# Second-order perturbation theory made rigorous with dressed annihilators: 6 electrons in 5 orbitals of the cyanomethyl anion with the three bonds at C3 in one plane

The cyanomethyl anion (C₂H₂N⁻, SMILES N#C[CH2-], with its heavy atoms numbered from the left), with the three bonds at C3 in one plane. Bond lengths in Å: C2–C3 1.35; C3–H5 1.09. We keep 6 electrons in 5 delocalized RHF/cc-pVDZ orbitals, named by their main parts, and freeze the other 16. Filled in the mean field: 1 = σ(C2–C3) + σ(C3–H5), 2 = σ(C2–C3) − σ(C3–H5), 3 = π(C2–C3). Empty: 4 = σ*(C3–H5), 5 = σ*(C2–C3).

H = Σ h_pq E_pq + ½ Σ (pq|rs) (E_pq E_rs − δ_qr E_ps), where E_pq = a†_p↑ a_q↑ + a†_p↓ a_q↓. It is defined by these rounded integrals, in units of 10 millihartree, with h_pq = h_qp and (pq|rs) = (qp|rs) = (rs|pq). Any others are zero.
h11 = −312, h22 = −265, h33 = −230, h44 = −189, h55 = −186, h12 = −5, h13 = −1, h14 = −20, h15 = 19, h24 = 29, h25 = 8, h45 = 4
(11|11) = 66, (11|22) = 48, (11|33) = 48, (11|44) = 47, (11|55) = 64, (22|22) = 58, (22|33) = 42, (22|44) = 58, (22|55) = 47, (33|33) = 47, (33|44) = 43, (33|55) = 49, (44|44) = 63, (44|55) = 46, (55|55) = 69
(12|12) = 10, (13|13) = 6, (14|14) = 5, (15|15) = 11, (23|23) = 2, (24|24) = 12, (25|25) = 5, (34|34) = 2, (35|35) = 2, (45|45) = 3
(11|12) = 8, (11|14) = 4, (11|15) = −1, (11|24) = −8, (11|25) = 2, (11|45) = −5, (22|12) = −7, (22|14) = 2, (22|15) = −4, (22|25) = −2, (22|45) = 2, (33|12) = 2, (33|14) = 5, (33|15) = −5, (33|24) = −8, (33|25) = −3, (33|45) = −1, (44|12) = −9, (44|14) = 4, (44|15) = −7, (44|24) = 1, (44|25) = −3, (44|45) = 2, (55|12) = 9, (55|14) = 4, (55|15) = −1, (55|24) = −11, (55|25) = −1, (55|45) = −3
(12|14) = −2, (12|15) = 4, (12|24) = −4, (12|25) = 2, (12|45) = −2, (13|34) = 2, (13|35) = −2, (14|15) = −4, (14|24) = −5, (14|25) = −1, (14|45) = −1, (15|24) = 1, (15|25) = 5, (15|45) = −1, (23|34) = −1, (24|25) = 2, (24|45) = 1, (25|45) = −3, (34|35) = −1

Proved bounds are rounded outwards, and the gaps between them come from the printed numbers. Means, estimates and other approximate numbers below are rounded one at a time, so a list of them can miss its exact total in the last digit, and one that shows as zero may just be small.

The aim is to bound the lowest energy E of 6 electrons from below. The plan, which follows Hastings, is to square operators that annihilate the ground state to first order in the repulsion. Write E12 for E_pq with p = 1 and q = 2, n1 = E11, T12 = E12 + E21, a1 = a_1↑ and |A|² = A†A.

## Normal order about the mean field

The mean-field determinant Φ = |22200⟩ has the energy −927, which is worked out below. Let i and j run over its filled orbitals and a and b over its empty ones, and count holes and excited electrons by x1 = 2 − n1, x2 = 2 − n2, x3 = 2 − n3, x4 = n4 and x5 = n5. Then
H = −927 + F + V + V† + W,
where V = ½ Σ (ia|jb) E_ai E_bj excites two electrons:
V = 2.5 E41² − 4 E41E51 − 5 E41E42 − E41E52 + 5.5 E51² + E51E42 + 5 E51E52 + 6 E42² + 2 E42E52 + 2.5 E52² + E43² − E43E53 + E53²
W is the rest of the repulsion, written with operators X_pq (p ≤ q) that give zero on Φ: the de-excitations E_ia, the T_ij and T_ab, and δn_p, which is n_p less its value in Φ. It is Σ (pq|rs) X_pq† X_rs, with a factor ½ on each term in which neither X is a de-excitation. That leaves a one-electron operator F. It is the Fock operator, measured from Φ,
70 x1 + 39 x2 + 11 x3 + 88 x4 + 116 x5 − T13 − T45
less the self-repulsion that W gives to a single hole or excited electron, which is ½ Σ_k (ik|kj) or ½ Σ_c (ac|cb), summed over the orbitals on its own side:
F = 29 x1 + 4 x2 − 16.5 x3 + 55 x4 + 80 x5 + 0.5 T12 − T13 − 0.5 T45

## A trial state

H is small enough to diagonalize numerically, so we use the ground state and its energy to choose a short trial state, allowing up to seven configurations and 26 determinants in all. For an upper bound, mix these configurations, where |↑↓220⟩ means a†_1↑ a†_2↓ a†_3↑ a†_3↓ a†_4↑ a†_4↓ acting on the vacuum, and so on:
φ1 = |22200⟩
φ2 = |20220⟩
φ3 = |02202⟩
φ4 = |↑↓220⟩ − |↓↑220⟩
φ5 = |↑↓202⟩ − |↓↑202⟩
φ6 = |022↑↓⟩ − |022↓↑⟩
φ7 = |02220⟩
The determinant |22200⟩ has the energy −2·312 − 2·265 − 2·230 + 66 + 58 + 47 + 4·48 + 4·48 + 4·42 − 2·10 − 2·6 − 2·2 = −927. By the Slater–Condon rules, the lower triangle of ⟨φi|H + 927|φj⟩ is
φ1: 0
φ2: 12, 167
φ3: 11, 0, 273
φ4: 10, −12, 0, 426
φ5: −10, 0, 10, 6, 524
φ6: −8, 0, 4, −10, −6, 506
φ7: 5, 10, 3, −42, 0, 14, 267
Take ψ = 100 φ1 − 7 φ2 − 4 φ3 − 3 φ4 + 2 φ5 + 2 φ6 − 2 φ7. Then ⟨ψ|H + 927|ψ⟩ = −20243 and ⟨ψ|ψ⟩ = 10103, so E ≤ −927 − 20243/10103 ≤ −929.00.

For comparison, second-order perturbation theory lowers the energy by Σ (ia|jb)(2 (ia|jb) − (ib|ja))/(ε_a + ε_b − ε_i − ε_j). With the diagonal of the Fock matrix as ε, and one term for each set of orbitals, that is 25/316 + 32/344 + 50/285 + 12/313 + 121/372 + 50/341 + 144/254 + 8/282 + 25/310 + 4/198 + 2/226 + 4/254 ≈ 1.58. It is an estimate, and not a bound in either direction.

## Dropping the rest of the repulsion

W gives zero on Φ, so dropping it costs nothing at first order. But it has to be nonnegative, and the factor ½, or the rounding of the integrals, can spoil that. Here |E25|² has the coefficient 5, T45² has 1.5 and each of their cross terms −3, whose square is more than the product. Add a little of some |X|², and pay for that out of F, using |E_ia|² ≤ x_i + x_a, δn_p² ≤ 2 x_p, and T_pq² ≤ 2 x_p + 2 x_q for two filled or two empty orbitals. Where W has some to spare, it can give to F instead, because an integer q has q² ≥ ±q. We tune these amounts numerically for the best bound, together with the weights of the squares in the next section.

Since the δn add up to zero, δn5 can be eliminated, and an exact Cholesky factorization of the coefficients then shows that
W + 0.8 δn2² + 0.2 δn5² + T12² + 0.2 T13² + 3.2|E14|² + 0.2|E24|² + 2.1|E25|² + 0.4|E34|² + 0.7 T45² ≥ 0.
The terms after W are at most 5.6 x1 + 5.9 x2 + 0.8 x3 + 5.2 x4 + 3.9 x5, which comes out of F.

## Dressing the annihilators

To first order the ground state is (1 − ½ Σ t_iajb E_ai E_bj) Φ, for some amplitudes t. To that order it is annihilated by a_a + θ_a and by a_i† + θ_i, where
θ_a = Σ t_iajb a_i E_bj (summed over i, j, b) and θ_i = −Σ t_iajb a_a† E_bj (summed over a, j, b).
Square each of these with a weight w_p, and add its partner w_p |θ_p†|², and the same for spin down. The squares contain w_p x_p, which comes out of F. Their cross terms add up to exactly V + V† if
t_iajb = (ia|jb)/(w_i + w_a + w_j + w_b).
What remains is the anticommutator w_p (θ†θ + θθ†), in which the partner has cancelled the terms with six fermion operators. To bound it, expand θ = Σ c_m m, where each m is a different product of three operators that create holes or excited electrons. Each m†m + mm† is at most 1. If m and m′ have no factor in common, m† anticommutes with m′. If they share one or two factors, their cross terms are at most ½ |c c′| or |c c′| times the number of holes and excited electrons in the spin orbitals that they don't share.

The constants add up to the second-order formula with w_a in place of ε_a and −w_i in place of ε_i, so the weights should be as large as F allows. Its coefficients of x, after paying for W, are (23.4, −1.9, −17.3, 49.8, 76.1). There are as many holes as excited electrons, so a chemical potential can move any amount from one side to the other. Only the sums w_i + w_a matter, and the tightest limit is about w3 + w4 ≤ 32.5. It can be worth exceeding a limit, but then the leftover one-electron operator goes negative, and that is paid for below. To avoid that, some must also be kept back for the cross terms, and a term b T_pq between two filled or two empty orbitals needs the amounts kept back from them to have a product of about b² or more. We alternate between tuning and adjusting what is kept back for the cross terms, and stop after three adjustments. Tuning the weights numerically, together with the changes to W, gives
w1 = 53, w2 = 29, w3 = 14, w4 = 14, w5 = 39
The second-order formula then gives 25/134 + 32/159 + 50/110 + 12/135 + 121/184 + 50/160 + 144/86 + 8/111 + 25/136 + 4/56 + 2/81 + 4/106 ≈ 3.97.
With Σ for the sum over the two spins, and rounding up,
θ1 = −(5/134) a4†E41 + (4/159) a4†E51 + (5/110) a4†E42 + (1/135) a4†E52 + (4/159) a5†E41 − (11/184) a5†E51 − (1/135) a5†E42 − (5/160) a5†E52
53 Σ (θ1†θ1 + θ1θ1†) ≤ 1.02 + 0.41 x1 + 0.48 x2 + 0.79 x4 + 0.79 x5
θ2 = (5/110) a4†E41 − (1/135) a4†E51 − (12/86) a4†E42 − (2/111) a4†E52 + (1/135) a5†E41 − (5/160) a5†E51 − (2/111) a5†E42 − (5/136) a5†E52
29 Σ (θ2†θ2 + θ2θ2†) ≤ 1.45 + 0.39 x1 + 0.35 x2 + 0.57 x4 + 0.57 x5
θ3 = −(2/56) a4†E43 + (1/81) a4†E53 + (1/81) a5†E43 − (2/106) a5†E53
14 Σ (θ3†θ3 + θ3θ3†) ≤ 0.06 + 0.04 x4 + 0.04 x5
θ4 = (5/134) a1E41 − (4/159) a1E51 − (5/110) a1E42 − (1/135) a1E52 − (5/110) a2E41 + (1/135) a2E51 + (12/86) a2E42 + (2/111) a2E52 + (2/56) a3E43 − (1/81) a3E53
14 Σ (θ4†θ4 + θ4θ4†) ≤ 0.78 + 0.47 x1 + 0.52 x2 + 0.15 x3 + 0.14 x4 + 0.15 x5
θ5 = −(4/159) a1E41 + (11/184) a1E51 + (1/135) a1E42 + (5/160) a1E52 − (1/135) a2E41 + (5/160) a2E51 + (2/111) a2E42 + (5/136) a2E52 − (1/81) a3E43 + (2/106) a3E53
39 Σ (θ5†θ5 + θ5θ5†) ≤ 0.68 + 0.63 x1 + 0.61 x2 + 0.15 x3 + 0.28 x4 + 0.24 x5

Subtracting all this leaves the one-electron operator
−31.5 x1 − 32.86 x2 − 31.6 x3 + 33.98 x4 + 35.31 x5 + 0.5 T12 − T13 − 0.5 T45
It is zero in Φ. Filling the lowest eigenvectors of its matrix, with their eigenvalues bounded in exact arithmetic, shows that it is never below 0. Hence
E ≥ −927 − 1.02 − 1.45 − 0.06 − 0.78 − 0.68 = −930.99

The lower bound is at most 1.99 below the upper bound. Evaluating each nonnegative part in ψ shows where that slack lies.

| part | slack |
| --- | --- |
| the squares of the dressed operators | 1.11 |
| their partners | 0.02 |
| the bounds on the anticommutators | 0.11 |
| the dropped W, and the bounds on the terms added to it | 0.70 |
| the leftover one-electron operator | 0.05 |

We also tried keeping parts of |E15|² and |E24|² back from W and dressing them too, but tuning showed that little or nothing is worth keeping, so we stay with the simpler proof. For such a try we roughly estimate each de-excitation's gain, and take up to four, in the order of their orbitals, from those whose estimates are over 8% of the largest.

## Result

So −930.99 ≤ E ≤ −929.00 is proved for this Hamiltonian. The window is 1.99 wide (about 20 millihartree), against the 2 by which the upper bound lies below the mean-field determinant. Diagonalizing in floating point gives E ≈ −929.26, which isn't part of the proof.

# The same method for 6 electrons in 5 orbitals of the cyanomethyl anion with the three bonds at C3 each 16° out of plane

The cyanomethyl anion (C₂H₂N⁻, SMILES N#C[CH2-], with its heavy atoms numbered from the left), with the three bonds at C3 each 16° out of plane. Bond lengths in Å: C2–C3 1.35; C3–H5 1.09. We keep 6 electrons in 5 delocalized RHF/cc-pVDZ orbitals, named by their main parts, and freeze the other 16. Filled in the mean field: 1 = σ(C2–C3) + σ(C3–H5), 2 = σ(C2–C3) − σ(C3–H5), 3 = sp(C3). Empty: 4 = σ*(C3–H5), 5 = σ*(C2–C3).

H = Σ h_pq E_pq + ½ Σ (pq|rs) (E_pq E_rs − δ_qr E_ps), where E_pq = a†_p↑ a_q↑ + a†_p↓ a_q↓. It is defined by these rounded integrals, in units of 10 millihartree, with h_pq = h_qp and (pq|rs) = (qp|rs) = (rs|pq). Any others are zero.
h11 = −312, h22 = −264, h33 = −230, h44 = −189, h55 = −187, h12 = −4, h13 = 1, h14 = −19, h15 = 22, h24 = 29, h25 = 4, h34 = 3, h35 = 1, h45 = 2
(11|11) = 66, (11|22) = 49, (11|33) = 47, (11|44) = 47, (11|55) = 64, (22|22) = 57, (22|33) = 42, (22|44) = 58, (22|55) = 48, (33|33) = 49, (33|44) = 43, (33|55) = 49, (44|44) = 63, (44|55) = 46, (55|55) = 69
(12|12) = 11, (13|13) = 6, (14|14) = 4, (15|15) = 11, (23|23) = 2, (24|24) = 12, (25|25) = 5, (34|34) = 3, (35|35) = 3, (45|45) = 3
(11|12) = 7, (11|13) = −2, (11|14) = 5, (11|15) = −2, (11|24) = −7, (11|25) = 3, (11|34) = −2, (11|35) = −2, (11|45) = −3, (22|12) = −6, (22|13) = −1, (22|14) = 2, (22|15) = −4, (22|24) = −1, (22|25) = −2, (22|34) = 1, (22|35) = 1, (22|45) = 1, (33|12) = 1, (33|13) = 2, (33|14) = 4, (33|15) = −5, (33|23) = −1, (33|24) = −8, (33|25) = −2, (33|34) = −1, (33|35) = −1, (33|45) = 1, (44|12) = −9, (44|13) = −1, (44|14) = 3, (44|15) = −8, (44|23) = 1, (44|25) = −3, (44|34) = 1, (44|35) = 2, (55|12) = 9, (55|13) = −1, (55|14) = 4, (55|15) = −2, (55|24) = −10, (55|25) = 1, (55|34) = −2, (55|35) = −2, (55|45) = −1
(12|14) = −1, (12|15) = 4, (12|24) = −4, (12|25) = 2, (12|34) = −2, (12|35) = −2, (13|15) = −1, (13|24) = −1, (13|25) = −2, (13|34) = 1, (13|35) = −1, (13|45) = 1, (14|15) = −3, (14|23) = −1, (14|24) = −5, (14|35) = 1, (14|45) = −2, (15|23) = −1, (15|24) = 2, (15|25) = 5, (15|34) = 1, (15|35) = −1, (23|24) = 1, (23|34) = −1, (24|25) = 2, (24|34) = 2, (24|45) = −1, (25|35) = −1, (25|45) = −2

The aim is to bound the lowest energy E of 6 electrons from below.

## Normal order about the mean field

The mean-field determinant Φ = |22200⟩ has the energy −926, which is worked out below. Let i and j run over its filled orbitals and a and b over its empty ones, and count holes and excited electrons by x1 = 2 − n1, x2 = 2 − n2, x3 = 2 − n3, x4 = n4 and x5 = n5. Then
H = −926 + F + V + V† + W,
where V = ½ Σ (ia|jb) E_ai E_bj excites two electrons:
V = 2 E41² − 3 E41E51 − 5 E41E42 + E41E53 + 5.5 E51² + 2 E51E42 + 5 E51E52 + E51E43 − E51E53 + 6 E42² + 2 E42E52 + 2 E42E43 + 2.5 E52² − E52E53 + 1.5 E43² + 1.5 E53²
W is the rest of the repulsion, written with operators X_pq (p ≤ q) that give zero on Φ: the de-excitations E_ia, the T_ij and T_ab, and δn_p, which is n_p less its value in Φ. That leaves a one-electron operator F. It is the Fock operator, measured from Φ,
71 x1 + 38 x2 + 11 x3 + 88 x4 + 116 x5 − T12 − T13 + T14 + T15 − T23 − T34 − T35 + T45
less the self-repulsion that W gives to a single hole or excited electron, which is ½ Σ_k (ik|kj) or ½ Σ_c (ac|cb), summed over the orbitals on its own side:
F = 29.5 x1 + 3 x2 − 17.5 x3 + 55 x4 + 80 x5 − 0.5 T12 − T13 + T14 + T15 − 1.5 T23 − T34 − T35 + 1.5 T45

## A trial state

H is small enough to diagonalize numerically, so we use the ground state and its energy to choose a short trial state, allowing up to seven configurations and 26 determinants in all. For an upper bound, mix these configurations, where |↑↓220⟩ means a†_1↑ a†_2↓ a†_3↑ a†_3↓ a†_4↑ a†_4↓ acting on the vacuum, and so on:
φ1 = |22200⟩
φ2 = |20220⟩
φ3 = |02202⟩
φ4 = |↑↓220⟩ − |↓↑220⟩
φ5 = |↑↓202⟩ − |↓↑202⟩
φ6 = |20202⟩
φ7 = |022↑↓⟩ − |022↓↑⟩
The determinant |22200⟩ has the energy −2·312 − 2·264 − 2·230 + 66 + 57 + 49 + 4·49 + 4·47 + 4·42 − 2·11 − 2·6 − 2·2 = −926. By the Slater–Condon rules, the lower triangle of ⟨φi|H + 926|φj⟩ is
φ1: 0
φ2: 12, 164
φ3: 11, 0, 275
φ4: 10, −16, 0, 428
φ5: −10, 0, 10, 6, 524
φ6: 5, 3, 11, 0, 36, 252
φ7: −6, 0, 6, −4, 0, 0, 508
Take ψ = 200 φ1 − 15 φ2 − 8 φ3 − 5 φ4 + 4 φ5 − 4 φ6 + 2 φ7. Then ⟨ψ|H + 926|ψ⟩ = −79832 and ⟨ψ|ψ⟩ = 40395, so E ≤ −926 − 79832/40395 ≤ −927.97.

For comparison, second-order perturbation theory lowers the energy by Σ (ia|jb)(2 (ia|jb) − (ib|ja))/(ε_a + ε_b − ε_i − ε_j). With the diagonal of the Fock matrix as ε, and one term for each set of orbitals, that is 16/318 + 18/346 + 50/285 + 16/313 + 4/286 + 121/374 + 50/341 + 2/314 + 144/252 + 8/280 + 8/225 + 25/308 + 2/281 + 9/198 + 9/254 ≈ 1.62.

## Dropping the rest of the repulsion

W gives zero on Φ, so dropping it costs nothing at first order. But it has to be nonnegative, and the factor ½, or the rounding of the integrals, can spoil that. Add a little of some |X|², and pay for that out of F, using |E_ia|² ≤ x_i + x_a, δn_p² ≤ 2 x_p, and T_pq² ≤ 2 x_p + 2 x_q for two filled or two empty orbitals. Where W has some to spare, it can give to F instead, because an integer q has q² ≥ ±q.

Since the δn add up to zero, δn5 can be eliminated, and an exact Cholesky factorization of the coefficients then shows that
W + 1.1 δn1² + 0.6 δn4² + 0.5 T12² + 4.7|E14|² + 3.4|E15|² + 0.1 T23² + 0.9|E24|² + 1.1|E25|² + 0.5|E34|² + 0.8|E35|² + 0.5 T45² − 0.5 δn3² − 0.4(δn2 + δn4)² ≥ 0.
Use (δn2 + δn4)² ≥ −x2 + x4. The terms after W are at most 11.3 x1 + 3.6 x2 + x3 + 7.9 x4 + 6.3 x5, which comes out of F.

## Dressing the annihilators

The constants add up to the second-order formula with w_a in place of ε_a and −w_i in place of ε_i, so the weights should be as large as F allows. Its coefficients of x, after paying for W, are (18.2, −0.6, −18.5, 47.1, 73.7). Only the sums w_i + w_a matter, and the tightest limit is about w3 + w4 ≤ 28.6. It can be worth exceeding a limit, but then the leftover one-electron operator goes negative, and that is paid for below. Tuning the weights numerically, together with the changes to W, gives
w1 = 43, w2 = 33, w3 = 6.8, w4 = 6.8, w5 = 31
The second-order formula then gives 16/99.6 + 18/123.8 + 50/89.6 + 16/113.8 + 4/87.6 + 121/148 + 50/138 + 2/111.8 + 144/79.6 + 8/103.8 + 8/53.4 + 25/128 + 2/101.8 + 9/27.2 + 9/75.6 ≈ 4.95.
With Σ for the sum over the two spins, and rounding up,
θ1 = −(4/99.6) a4†E41 + (3/123.8) a4†E51 + (5/89.6) a4†E42 − (1/87.6) a4†E53 + (3/123.8) a5†E41 − (11/148) a5†E51 − (2/113.8) a5†E42 − (5/138) a5†E52 − (1/87.6) a5†E43 + (1/111.8) a5†E53
43 Σ (θ1†θ1 + θ1θ1†) ≤ 1.18 + 0.55 x1 + 0.6 x2 + 0.21 x3 + 0.94 x4 + 0.93 x5
θ2 = (5/89.6) a4†E41 − (2/113.8) a4†E51 − (12/79.6) a4†E42 − (2/103.8) a4†E52 − (2/53.4) a4†E43 − (5/138) a5†E51 − (2/103.8) a5†E42 − (5/128) a5†E52 + (1/101.8) a5†E53
33 Σ (θ2†θ2 + θ2θ2†) ≤ 2.09 + 0.69 x1 + 0.75 x2 + 0.34 x3 + 0.85 x4 + 0.86 x5
θ3 = −(1/87.6) a4†E51 − (2/53.4) a4†E42 − (3/27.2) a4†E43 − (1/87.6) a5†E41 + (1/111.8) a5†E51 + (1/101.8) a5†E52 − (3/75.6) a5†E53
6.8 Σ (θ3†θ3 + θ3θ3†) ≤ 0.22 + 0.02 x1 + 0.04 x2 + 0.05 x3 + 0.05 x4 + 0.05 x5
θ4 = (4/99.6) a1E41 − (3/123.8) a1E51 − (5/89.6) a1E42 + (1/87.6) a1E53 − (5/89.6) a2E41 + (2/113.8) a2E51 + (12/79.6) a2E42 + (2/103.8) a2E52 + (2/53.4) a2E43 + (1/87.6) a3E51 + (2/53.4) a3E42 + (3/27.2) a3E43
6.8 Σ (θ4†θ4 + θ4θ4†) ≤ 0.65 + 0.43 x1 + 0.62 x2 + 0.46 x3 + 0.11 x4 + 0.12 x5
θ5 = −(3/123.8) a1E41 + (11/148) a1E51 + (2/113.8) a1E42 + (5/138) a1E52 + (1/87.6) a1E43 − (1/111.8) a1E53 + (5/138) a2E51 + (2/103.8) a2E42 + (5/128) a2E52 − (1/101.8) a2E53 + (1/87.6) a3E41 − (1/111.8) a3E51 − (1/101.8) a3E52 + (3/75.6) a3E53
31 Σ (θ5†θ5 + θ5θ5†) ≤ 0.84 + 0.98 x1 + 0.88 x2 + 0.57 x3 + 0.36 x4 + 0.32 x5

Subtracting all this leaves the one-electron operator
−27.47 x1 − 36.49 x2 − 26.93 x3 + 37.99 x4 + 40.42 x5 − 0.5 T12 − T13 + T14 + T15 − 1.5 T23 − T34 − T35 + 1.5 T45
It is zero in Φ. Filling the lowest eigenvectors of its matrix, with their eigenvalues bounded in exact arithmetic, shows that it is never below −0.65. Hence
E ≥ −926 − 1.18 − 2.09 − 0.22 − 0.65 − 0.84 − 0.65 = −931.63

The lower bound is at most 3.66 below the upper bound.

| part | slack |
| --- | --- |
| the squares of the dressed operators | 2.03 |
| their partners | 0.02 |
| the bounds on the anticommutators | 0.14 |
| the dropped W, and the bounds on the terms added to it | 0.72 |
| the leftover one-electron operator | 0.74 |
| rounding of the total and of the rows above | 0.01 |

We also tried keeping parts of |E15|², |E24|² and |E34|² back from W and dressing them too, but tuning showed that little or nothing is worth keeping, so we stay with the simpler proof.

## Result

So −931.63 ≤ E ≤ −927.97 is proved for this Hamiltonian. The window is 3.66 wide (about 37 millihartree), against the 1.97 by which the upper bound lies below the mean-field determinant. Diagonalizing in floating point gives E ≈ −928.42, which isn't part of the proof.

# The same method for 6 electrons in 5 orbitals of the cyanomethyl anion with the three bonds at C3 each 24° out of plane

The cyanomethyl anion (C₂H₂N⁻, SMILES N#C[CH2-], with its heavy atoms numbered from the left), with the three bonds at C3 each 24° out of plane. Bond lengths in Å: C2–C3 1.35; C3–H5 1.09. We keep 6 electrons in 5 delocalized RHF/cc-pVDZ orbitals, named by their main parts, and freeze the other 16. Filled in the mean field: 1 = σ(C2–C3) + σ(C3–H5), 2 = σ(C2–C3) − σ(C3–H5), 3 = sp(C3). Empty: 4 = σ*(C3–H5), 5 = σ*(C2–C3). Only the repulsion integrals that round to at least 20 millihartree in size are kept, and the mean field of the others is included in h.

H = Σ h_pq E_pq + ½ Σ (pq|rs) (E_pq E_rs − δ_qr E_ps), where E_pq = a†_p↑ a_q↑ + a†_p↓ a_q↓. It is defined by these rounded integrals, in units of 10 millihartree, with h_pq = h_qp and (pq|rs) = (qp|rs) = (rs|pq). Any others are zero.
h11 = −313, h22 = −263, h33 = −231, h44 = −190, h55 = −187, h12 = −1, h13 = −1, h14 = −18, h15 = 26, h24 = 28, h34 = 3, h35 = 3, h45 = −5
(11|11) = 66, (11|22) = 50, (11|33) = 46, (11|44) = 48, (11|55) = 64, (22|22) = 56, (22|33) = 42, (22|44) = 57, (22|55) = 48, (33|33) = 50, (33|44) = 44, (33|55) = 48, (44|44) = 62, (44|55) = 47, (55|55) = 68
(12|12) = 11, (13|13) = 6, (14|14) = 4, (15|15) = 12, (23|23) = 2, (24|24) = 12, (25|25) = 5, (34|34) = 3, (35|35) = 3, (45|45) = 3
(11|12) = 7, (11|13) = −3, (11|14) = 5, (11|15) = −3, (11|24) = −6, (11|25) = 4, (11|34) = −2, (11|35) = −2, (22|12) = −6, (22|14) = 2, (22|15) = −4, (22|34) = 2, (33|13) = 3, (33|14) = 3, (33|15) = −6, (33|24) = −8, (33|25) = −2, (33|45) = 2, (44|12) = −8, (44|14) = 2, (44|15) = −8, (44|25) = −3, (44|34) = 2, (44|35) = 2, (55|12) = 9, (55|13) = −2, (55|14) = 5, (55|15) = −3, (55|24) = −9, (55|25) = 3, (55|34) = −3, (55|35) = −2
(12|15) = 4, (12|24) = −3, (12|25) = 2, (12|34) = −3, (12|35) = −2, (12|45) = 2, (13|15) = −2, (13|24) = −2, (13|25) = −2, (14|15) = −2, (14|24) = −5, (15|24) = 3, (15|25) = 5, (23|24) = 2, (24|34) = 2, (24|45) = −2

The aim is to bound the lowest energy E of 6 electrons from below.

## Normal order about the mean field

The mean-field determinant Φ = |22200⟩ has the energy −928, which is worked out below. Let i and j run over its filled orbitals and a and b over its empty ones, and count holes and excited electrons by x1 = 2 − n1, x2 = 2 − n2, x3 = 2 − n3, x4 = n4 and x5 = n5. Then
H = −928 + F + V + V† + W,
where V = ½ Σ (ia|jb) E_ai E_bj excites two electrons:
V = 2 E41² − 2 E41E51 − 5 E41E42 + 6 E51² + 3 E51E42 + 5 E51E52 + 6 E42² + 2 E42E43 + 2.5 E52² + 1.5 E43² + 1.5 E53²
W is the rest of the repulsion, written with operators X_pq (p ≤ q) that give zero on Φ: the de-excitations E_ia, the T_ij and T_ab, and δn_p, which is n_p less its value in Φ. That leaves a one-electron operator F. It is the Fock operator, measured from Φ,
72 x1 + 36 x2 + 13 x3 + 89 x4 + 113 x5 − T13 + T15 + T34 + T35 + T45
less the self-repulsion that W gives to a single hole or excited electron, which is ½ Σ_k (ik|kj) or ½ Σ_c (ac|cb), summed over the orbitals on its own side:
F = 30.5 x1 + 1.5 x2 − 16 x3 + 56.5 x4 + 77.5 x5 + 0.5 T12 − T13 + T15 + T34 + T35 + T45

## A trial state

H is small enough to diagonalize numerically, so we use the ground state and its energy to choose a short trial state, allowing up to seven configurations and 26 determinants in all. For an upper bound, mix these configurations, where |↑↓220⟩ means a†_1↑ a†_2↓ a†_3↑ a†_3↓ a†_4↑ a†_4↓ acting on the vacuum, and so on:
φ1 = |22200⟩
φ2 = |20220⟩
φ3 = |02202⟩
φ4 = |↑↓220⟩ − |↓↑220⟩
φ5 = |↑↓202⟩ − |↓↑202⟩
φ6 = |↑↑2↓↓⟩ − |↑↓2↑↓⟩ − |↓↑2↓↑⟩ + |↓↓2↑↑⟩
φ7 = |20202⟩
The determinant |22200⟩ has the energy −2·313 − 2·263 − 2·231 + 66 + 56 + 50 + 4·50 + 4·46 + 4·42 − 2·11 − 2·6 − 2·2 = −928. By the Slater–Condon rules, the lower triangle of ⟨φi|H + 928|φj⟩ is
φ1: 0
φ2: 12, 164
φ3: 12, 0, 272
φ4: 10, −10, 0, 430
φ5: −10, 0, 12, 6, 512
φ6: 12, 8, 8, 6, −6, 942
φ7: 5, 3, 11, 0, 38, −4, 240
Take ψ = 200 φ1 − 15 φ2 − 9 φ3 − 5 φ4 + 4 φ5 − 2 φ6 − 4 φ7. Then ⟨ψ|H + 928|ψ⟩ = −85066 and ⟨ψ|ψ⟩ = 40420, so E ≤ −928 − 85066/40420 ≤ −930.10.

For comparison, second-order perturbation theory lowers the energy by Σ (ia|jb)(2 (ia|jb) − (ib|ja))/(ε_a + ε_b − ε_i − ε_j). With the diagonal of the Fock matrix as ε, and one term for each set of orbitals, that is 16/322 + 8/346 + 50/286 + 36/310 + 144/370 + 50/334 + 144/250 + 8/227 + 25/298 + 9/204 + 9/252 ≈ 1.68.

## Dropping the rest of the repulsion

W gives zero on Φ, so dropping it costs nothing at first order. But it has to be nonnegative, and the factor ½, or the rounding of the integrals, can spoil that. Add a little of some |X|², and pay for that out of F, using |E_ia|² ≤ x_i + x_a, δn_p² ≤ 2 x_p, and T_pq² ≤ 2 x_p + 2 x_q for two filled or two empty orbitals. Where W has some to spare, it can give to F instead, because an integer q has q² ≥ ±q.

Since the δn add up to zero, δn5 can be eliminated, and an exact Cholesky factorization of the coefficients then shows that
W + 1.5 δn1² + 1.5 δn2² + 0.6 δn4² + 2.4 δn5² + 0.9 T12² + 0.6 T13² + 1.1|E14|² + 0.9 T23² + 2.1|E24|² + 2.2|E25|² + 0.9|E34|² + 3.6|E35|² + 0.6 T45² ≥ 0.
The terms after W are at most 7.1 x1 + 10.9 x2 + 7.5 x3 + 6.5 x4 + 11.8 x5, which comes out of F.

## Dressing the annihilators

The constants add up to the second-order formula with w_a in place of ε_a and −w_i in place of ε_i, so the weights should be as large as F allows. Its coefficients of x, after paying for W, are (23.4, −9.4, −23.5, 50, 65.7). Only the sums w_i + w_a matter, and the tightest limit is about w3 + w4 ≤ 26.5. It can be worth exceeding a limit, but then the leftover one-electron operator goes negative, and that is paid for below. Tuning the weights numerically, together with the changes to W, gives
w1 = 56, w2 = 28, w3 = 7.3, w4 = 7.3, w5 = 19
The second-order formula then gives 16/126.6 + 8/138.3 + 50/98.6 + 36/110.3 + 144/150 + 50/122 + 144/70.6 + 8/49.9 + 25/94 + 9/29.2 + 9/52.6 ≈ 5.33.
With Σ for the sum over the two spins, and rounding up,
θ1 = −(4/126.6) a4†E41 + (2/138.3) a4†E51 + (5/98.6) a4†E42 + (2/138.3) a5†E41 − (12/150) a5†E51 − (3/110.3) a5†E42 − (5/122) a5†E52
56 Σ (θ1†θ1 + θ1θ1†) ≤ 1.52 + 0.57 x1 + 0.75 x2 + 0.97 x4 + 0.93 x5
θ2 = (5/98.6) a4†E41 − (3/110.3) a4†E51 − (12/70.6) a4†E42 − (2/49.9) a4†E43 − (5/122) a5†E51 − (5/94) a5†E52
28 Σ (θ2†θ2 + θ2θ2†) ≤ 2.19 + 0.66 x1 + 0.67 x2 + 0.28 x3 + 0.62 x4 + 0.64 x5
θ3 = −(2/49.9) a4†E42 − (3/29.2) a4†E43 − (3/52.6) a5†E53
7.3 Σ (θ3†θ3 + θ3θ3†) ≤ 0.23 + 0.04 x2 + 0.04 x3 + 0.05 x4 + 0.05 x5
θ4 = (4/126.6) a1E41 − (2/138.3) a1E51 − (5/98.6) a1E42 − (5/98.6) a2E41 + (3/110.3) a2E51 + (12/70.6) a2E42 + (2/49.9) a2E43 + (2/49.9) a3E42 + (3/29.2) a3E43
7.3 Σ (θ4†θ4 + θ4θ4†) ≤ 0.74 + 0.41 x1 + 0.65 x2 + 0.47 x3 + 0.08 x4 + 0.09 x5
θ5 = −(2/138.3) a1E41 + (12/150) a1E51 + (3/110.3) a1E42 + (5/122) a1E52 + (5/122) a2E51 + (5/94) a2E52 + (3/52.6) a3E53
19 Σ (θ5†θ5 + θ5θ5†) ≤ 0.67 + 0.57 x1 + 0.55 x2 + 0.24 x3 + 0.17 x4 + 0.15 x5

Subtracting all this leaves the one-electron operator
−34.81 x1 − 40.06 x2 − 31.83 x3 + 40.81 x4 + 44.84 x5 + 0.5 T12 − T13 + T15 + T34 + T35 + T45
It is zero in Φ. Filling the lowest eigenvectors of its matrix, with their eigenvalues bounded in exact arithmetic, shows that it is never below −0.53. Hence
E ≥ −928 − 1.52 − 2.19 − 0.23 − 0.74 − 0.67 − 0.53 = −933.88

The lower bound is at most 3.78 below the upper bound.

| part | slack |
| --- | --- |
| the squares of the dressed operators | 2.12 |
| their partners | 0.03 |
| the bounds on the anticommutators | 0.12 |
| the dropped W, and the bounds on the terms added to it | 0.91 |
| the leftover one-electron operator | 0.61 |
| rounding of the total and of the rows above | −0.01 |

We also tried keeping parts of |E15|², |E24|² and |E34|² back from W and dressing them too, but tuning showed that little or nothing is worth keeping, so we stay with the simpler proof.

## Result

So −933.88 ≤ E ≤ −930.10 is proved for this Hamiltonian. The window is 3.78 wide (about 38 millihartree), against the 2.1 by which the upper bound lies below the mean-field determinant. Diagonalizing in floating point gives E ≈ −930.42, which isn't part of the proof.